Four particles on a line with contact forces, of masses 1, 1, 1 and 9

In the 1D continuum (ħ = 1), four particles with masses 1, 1, 1 and 9 have
H = p₁²/2 + p₂²/2 + p₃²/2 + p₄²/18 − 3δ(x₁₂) − 6δ(x₁₃) − 4δ(x₁₄) − 6δ(x₂₃) − 4δ(x₂₄) − δ(x₃₄).
E is the bottom of the spectrum at zero total momentum, with no exchange symmetry imposed. Here xᵢⱼ = xᵢ − xⱼ.

Final and intermediate bounds are rounded outwards (lower ones down, upper ones up). Percentage gaps come from the printed bounds.

1. Pairs. If the momentum k is conjugate to a separation x, the lowest level of ak² − gδ(x) is −g²/(4a). A sum of such terms is at least the sum of their minima, and repulsions can be dropped. If each particle splits its kinetic energy equally among its pairs, they get a = 1/3, 1/3, 5/27, 1/3, 5/27, 5/27, and E ≥ −(9/(1/3) + 2·36/(1/3) + 2·16/(5/27) + 1/(5/27))/4 = −105.3.

2. Local energy. The kinks of ψ = exp(−0.3(5|x₁₂| + 10|x₁₃| + 12|x₁₄| + 10|x₂₃| + 12|x₂₄| + 3|x₃₄|)) cancel every δ. With the particles in a given order, ψ decays along each gap at a rate that sums the coefficients across it. Let Q = Σ (change of rate at a particle)²/(its mass). With rates in units of 0.3, Hψ/ψ = −0.045Q. Up to symmetry the orders are
1234: rates 27, 44, 27; Q = 27² + 17² + 17² + 27²/9 = 1388
1243: rates 27, 44, 23; Q = 27² + 17² + 21²/9 + 23² = 1596
1324: rates 27, 30, 27; Q = 27² + 3² + 3² + 27²/9 = 828
1342: rates 27, 30, 27; Q = 27² + 3² + 3²/9 + 27² = 1468
1423: rates 27, 30, 23; Q = 27² + 3²/9 + 7² + 23² = 1308
3124: rates 23, 30, 27; Q = 23² + 7² + 3² + 27²/9 = 668
By Barta's inequality the worst order, 1243, gives E ≥ −0.045·1596 = −71.82.

3. The same ψ as a trial state. An order's weight is its relative multiplicity (1 unless marked) over the product of its rates:
Σ weights = 1/32076 + 1/27324 + 1/21870 + 1/21870 + 1/18630 + 1/18630 ≤ 0.00026658,
Σ weights·Q = 1388/32076 + 1596/27324 + 828/21870 + 1468/21870 + 1308/18630 + 668/18630 ≥ 0.31273,
so E ≤ −0.045·0.31273/0.00026658 ≤ −52.79.

Result: −71.82 ≤ E ≤ −52.79. Relative to the trial state's total binding, 52.79, the gaps are 99.5% (equal shares) and 36.0% (local energy). Orders equivalent to 1243 hold 13.7% of ψ², and those equivalent to 1423, with the joint largest weight, hold 20.1%.

The same argument bounds each pair of fragments. Their largest Q add up to one of these values, each shown for one split:
234 and 1: 22² + 9²/9 + 13² = 662
124 and 3: 17² + 17² = 578
123 and 4: 15² + 5² + 20² = 650
34 and 12: 3² + 3²/9 + 5² + 5² = 60
24 and 13: 12² + 12²/9 + 10² + 10² = 360
So the break-up threshold is at least −0.045·662 = −29.79, and the cluster is bound by at least 23.

Second case. Four particles with masses 1, 1, 1 and 9 have
H = p₁²/2 + p₂²/2 + p₃²/2 + p₄²/18 − 3δ(x₁₂) − δ(x₁₃) − 3δ(x₁₄) − δ(x₂₃) − 3δ(x₂₄) − 2δ(x₃₄).

1. Pairs. If each particle splits its kinetic energy equally among its pairs, they get a = 1/3, 1/3, 5/27, 1/3, 5/27, 5/27, and E ≥ −(9/(1/3) + 2/(1/3) + 2·9/(5/27) + 4/(5/27))/4 = −37.95.

2. Local energy. The kinks of ψ = exp(−0.1(15|x₁₂| + 5|x₁₃| + 27|x₁₄| + 5|x₂₃| + 27|x₂₄| + 18|x₃₄|)) cancel every δ. With rates in units of 0.1, Hψ/ψ = −0.005Q. Up to symmetry the orders are
1234: rates 47, 64, 72; Q = 47² + 17² + 8² + 72²/9 = 3138
1243: rates 47, 64, 28; Q = 47² + 17² + 36²/9 + 28² = 3426
1324: rates 47, 65, 72; Q = 47² + 18² + 7² + 72²/9 = 3158
1342: rates 47, 65, 47; Q = 47² + 18² + 18²/9 + 47² = 4778
1423: rates 47, 65, 28; Q = 47² + 18²/9 + 37² + 28² = 4398
3124: rates 28, 65, 72; Q = 28² + 37² + 7² + 72²/9 = 2778
By Barta's inequality the worst order, 1342, gives E ≥ −0.005·4778 = −23.89.

3. The same ψ as a trial state.
Σ weights = 1/216576 + 1/84224 + 1/219960 + 1/143585 + 1/85540 + 1/131040 ≤ 0.000047323,
Σ weights·Q = 3138/216576 + 3426/84224 + 3158/219960 + 4778/143585 + 4398/85540 + 2778/131040 ≥ 0.17541,
so E ≤ −0.005·0.17541/0.000047323 ≤ −18.53.

Result: −23.89 ≤ E ≤ −18.53. Relative to the trial state's total binding, 18.53, the gaps are 105% (equal shares) and 28.9% (local energy). Orders equivalent to 1342 hold 14.7% of ψ², and those equivalent to 1243, with the largest weight, hold 25.1%.

The same argument bounds each pair of fragments. Their largest Q add up to one of these values, each shown for one split:
234 and 1: 32² + 9²/9 + 23² = 1562
124 and 3: 42² + 42² = 3528
123 and 4: 20² + 20² = 800
34 and 12: 18² + 18²/9 + 15² + 15² = 810
24 and 13: 27² + 27²/9 + 5² + 5² = 860
So the break-up threshold is at least −0.005·3528 = −17.64, and the cluster is bound by at least 0.89.